Three bosons in a harmonic trap with a barrier, in one dimension

Three bosons (ħ = m = 1) move in the continuum on the whole line, in the potential v(x) = 0.5x² + 5 exp(−(x − 0.25)²/0.25). They have the Rydberg-dressed repulsion w(r) = 0.5/[1 + (r/2)⁶]. E is the lowest level, and E′ the second level.

Bounds, including those on v and orbital energies, are rounded outwards (lower ones down, upper ones up). Tabulated gaps come from the printed numbers.

Cutting the line at ±5 with Neumann conditions can only lower E, and v ≥ 12.500 outside. With one, two or three particles out there, their repulsion dropped and the rest bounded as below, the energy is at least 3.393 + 12.500 = 15.893, 1.457 + 2 × 12.500 = 26.457 or 3 × 12.500 = 37.500. So a lower bound for |x| < 5 holds on the whole line, up to 15.893.

Inside the cuts, orbitals 1 to 4 have energies of at least 1.457, 2.087, 3.288, 4.133. Dropping w gives E ≥ 3 × 1.457 = 4.371.

A preliminary trial state gives E ≤ 5.72. Bazley's inequality w ≥ P[P(w + c)⁻¹P]⁻¹P − c holds for any projection P and shift c > 0. If P keeps the orbital products with energy under the cutoff 5.72 + 3c, all others stay at or above 5.72, and a finite matrix gives the bound. Projected singly, the pairs in the orbitals (1,1,1), even or odd under exchange, would trade means for harmonic means:
pair | number | ⟨w⟩ | 1/⟨1/(w + 0.15)⟩ − 0.15
(1,1) even | 3 | 0.484 | 0.472
First order is about 4.371 + 3 × 0.484 ≈ 5.823. The cutoff 6.17 keeps three states and gives 5.664. The best trial state's main configurations in the first eight orbitals have these uncertified weights.
orbitals | energy | in that matrix's lowest state | in the best trial state
(1,1,2) | 2 × 1.457 + 2.087 = 5.001 | 0.6575 | 0.5146
(1,1,1) | 3 × 1.457 = 4.371 | 0.3383 | 0.4751
(1,1,3) | 2 × 1.457 + 3.288 = 6.202 | left out | 0.0035
(1,2,3) | 1.457 + 2.087 + 3.288 = 6.832 | left out | 0.0029
(1,1,4) | 2 × 1.457 + 4.133 = 7.047 | left out | 0.0022
(1,2,2) | 1.457 + 2 × 2.087 = 5.631 | 0.0042 | 0.0014
all others | – | under 0.0005 | 0.0003

Rayleigh–Ritz with walls at ±5 gives upper bounds, and gaps are relative to w's effect, 1.35.
c | cutoff | Neumann states | lower | upper | gap | time
0.15 | 6.17 | 3 | 5.664 | 5.736 | 5.3% | 30 ms
0.7 | 7.82 | 9 | 5.7126 | 5.7196 | 0.52% | 30 ms
1.5 | 10.22 | 23 | 5.7175 | 5.7186 | 0.081% | 30 ms
3 | 14.72 | 83 | 5.718231 | 5.718323 | 0.0068% | 40 ms
5 | 20.72 | 238 | 5.718283 | 5.718304 | 0.0016% | 70 ms
10 | 35.72 | 1031 | 5.7182965 | 5.7182992 | 0.00020% | 0.50 s
At the fixed cutoff 20.72, c = 0.25 gives 5.718093, c = 2.5 gives 5.718266, c = 5 gives 5.718283 and c = 5.5 gives only the omitted states' 20.72 − 3 × 5.5 = 4.22. Altogether 5.7182965 ≤ E ≤ 5.7182992. Even without w, the enclosures of the orbital energies would leave a gap of 1.9×10⁻⁶.

The same method encloses the other states.
state | bound without w (inside the cuts) | main orbitals and weight | lower | upper | minus E
second level | 5.001 | (1,1,1), 52% | 5.917651 | 5.917664 | [0.1993518, 0.1993675]
third level | 5.631 | (1,2,2), 97% | 6.4261874 | 6.4261905 | [0.7078882, 0.7078940]

Other repulsions give:
w | E | E′ − E
0.05/[1 + (r/2)⁶] | [4.51873, 4.51874] | [0.56817, 0.56819]
0.125/[1 + (r/2)⁶] | [4.73522, 4.73523] | [0.47719, 0.47721]
0.25/[1 + (r/2)⁶] | [5.09134, 5.09136] | [0.33158, 0.33161]
0.75/[1 + (r/2)⁶] | [6.14268, 6.14270] | [0.45768, 0.45771]